Intermediate Hamiltonians for the attractive Hellmann potential in two dimensions

In the continuum in two dimensions, H = −½∇² + V(r) in atomic units, with V(r) = −(1 + 10e^(−r))/r. Bound the lowest level E with |m| = 1, by splitting off a solvable Coulomb Hamiltonian H₀ and projecting the rest on N functions. Errors, in brackets, are relative to the binding energy.

Bounds are rounded outwards (lower ones down, upper ones up), and the Sturmians' κ and Z in the safe direction. Errors come from the printed numbers.

Write H = H₀ + W with W > 0. By Cauchy–Schwarz, W ≥ Σ|i⟩(B⁻¹)ᵢⱼ⟨j| for any N functions, where Bᵢⱼ = ⟨i|1/W|j⟩. Bazley takes H₀'s lowest eigenstates, so the levels are bounded below by those of an N×N matrix, but capped at the first level of H₀ that is left out. Ritz's upper bound uses ⟨i|W|j⟩ in place of B⁻¹. Integrals and eigenvalues are enclosed in interval arithmetic, and errors are measured from the middle of a validated node count's interval. The tables give that matrix's lowest eigenvalue, the cap, and the resulting bounds.

For |m| = 1, −18.1261071 < E < −18.1261070, and the next level is between −2.90461 and −2.90460. The base potential −11/r leaves W = 10(1 − e^(−r))/r. H₀'s levels begin −242/9, −9.68 and −242/49, and its first two reduced radial functions are r^(3/2) e^(−22r/3) and (1 − 44r/15)r^(3/2) e^(−22r/5). In the first, ⟨1/W⟩ ≈ 0.11440866, whose inverse 8.74060 replaces ⟨W⟩ = 911240/103823 ≈ 8.77686. For N = 2, with normalized functions, B ≈ [[0.1144087, −0.005731538], [−0.005731538, 0.1472421]] and B⁻¹ ≈ [[8.75767, 0.340901], [0.340901, 6.80481]].
N | matrix's lowest | cap | lower | Ritz | lower, next level
1 | −18.1483 | −9.68 | −18.149 (0.13%) | −18.112 (0.078%) | −9.68 (233%)
2 | −18.1388 | −242/49 | −18.139 (0.071%) | −18.1215 (0.025%) | −4.94 (70%)
3 | −18.1368 | −242/81 | −18.137 (0.060%) | −18.1229 (0.018%) | −2.988 (2.9%)
4 | −18.13595 | −2 | −18.1360 (0.055%) | −18.1233 (0.015%) | −2.9125 (0.27%)
6 | −18.13531 | −242/225 | −18.1354 (0.051%) | −18.1237 (0.013%) | −2.9120 (0.25%)

Bound Coulomb states are not complete, but the Sturmians Sₙ, which are r^(3/2) e^(−κr) times Laguerre polynomials orthonormal in the weight 1/r, are. With a base −Z/r, they make H₀ + ½κ² diagonal, with entries κ(n + 1.5) − Z for n = 0, 1, …. Projecting W on Sₙ/r then proves E ≥ −½κ² if that diagonal plus B⁻¹ is positive, and no omitted entry is negative. Any Z ≥ 11 keeps W positive, and Z is taken about as large as the omitted entries allow. The Ritz column uses its own κ, at which −½κ² is its result. For N = 1, κ = 6.0284 and Z = 15 give the entries −5.9574 and 0.071, and B⁻¹ ≈ 5.957411 lifts the first to 0.000011. For N = 2, κ = 6.02116 and Z = 21 give the entries −11.96826, −5.9471 and 0.07406. Then B ≈ [[0.083048555, 0.0067681149], [0.0067681149, 0.077573786]], and the sum [[0.1591181, −1.058083], [−1.058083, 7.036168]] has determinant 0.000042.
N | κ | Z | lower | Sturmian Ritz | time
1 | 6.0284 | 15 | −18.171 (0.25%) | −17.28 (4.7%) | 60 ms
2 | 6.02116 | 21 | −18.1272 (0.0060%) | −18.087 (0.22%) | 0.2 s
3 | 6.0209869 | 27 | −18.126142 (0.00019%) | −18.1243 (0.010%) | 0.3 s
From below, two Sturmians beat the best result with six bound states.